Contact wells on a network of wires

A network has the vertices A, B, C, D, E, wires of lengths AB = 2, BC = 2, AD = 1, DE = 1 and AC = 2, and one infinite lead at B, one infinite lead at D and one infinite lead at E. A continuous ψ on it has the energy ∫ψ′² − Σgᵢψ(i)², with g = (3/2, 3/2, 2, 3/2, 3) at the vertices. Enclose the lowest energy E₀.

Bounds are rounded outwards (lower ones down, upper ones up). Gaps and percentages come from the rounded numbers as printed.

At fixed values v on the wells, the least ∫(ψ′² + κ²ψ²) is κv·Mv. A stretch of length L adds coth κL to M's diagonal at both ends and −1/sinh κL between them, and a half-line adds 1. So E₀ ≥ −κ² exactly when κM − diag g ≥ 0, and as no off-diagonal entry is positive it is enough that κ(Mv)ᵢ ≥ gᵢvᵢ for one positive v. Rational e^κ makes M rational.

κ = ln 6 gives (coth, 1/sinh) = (37/35, 12/35) for L = 1 and (1297/1295, 72/1295) for L = 2. With v = (1, 1, 1, 1, 1),
  (675/259) ln 6 ≥ 3/2, as (Mv)₁ = 3963/1295 − 72/1295 − 72/1295 − 12/35 = 675/259
  (107/37) ln 6 ≥ 3/2, as (Mv)₂ = −72/1295 + 3889/1295 − 72/1295 = 107/37
  (70/37) ln 6 ≥ 2, as (Mv)₃ = −72/1295 − 72/1295 + 2594/1295 = 70/37
  (17/7) ln 6 ≥ 3/2, as (Mv)₄ = −12/35 + 109/35 − 12/35 = 17/7
  (12/7) ln 6 ≥ 3, as (Mv)₅ = −12/35 + 72/35 = 12/7
so E₀ ≥ −ln²6 > −3.211.

κ = ln(9/2) gives (coth, 1/sinh) = (85/77, 36/77) for L = 1 and (6577/6545, 648/6545) for L = 2. With v = (1, 1, 1, 3, 13),
  (9903/6545) ln(9/2) ≥ 3/2, as (Mv)₁ = 20379/6545 − 648/6545 − 648/6545 − 108/77 = 9903/6545
  (239/85) ln(9/2) ≥ 3/2, as (Mv)₂ = −648/6545 + 19699/6545 − 648/6545 = 239/85
  (154/85) ln(9/2) ≥ 2, as (Mv)₃ = −648/6545 − 648/6545 + 13154/6545 = 154/85
  (237/77) ln(9/2) ≥ 9/2, as (Mv)₄ = −36/77 + 741/77 − 468/77 = 237/77
  (1998/77) ln(9/2) ≥ 39, as (Mv)₅ = −108/77 + 2106/77 = 1998/77
so E₀ ≥ −ln²(9/2) > −2.263.

κ = ln 4 gives (coth, 1/sinh) = (17/15, 8/15) for L = 1 and (257/255, 32/255) for L = 2. Then v = (0, 0, 0, 0, 1) has Mv = (0, 0, 0, −8/15, 32/15), and κv·Mv = (32/15) ln 4 < 3 = Σgv². So E₀ ≤ −ln²4 < −1.921.

So −2.263 ≤ E₀ ≤ −1.921, a gap of 15% of |E₀|. Numerically (uncertified) E₀ ≈ −2.2501. On the same scale the lower bounds −3.211 and −2.263 miss it by 43% and 0.57%, and the upper by 15%.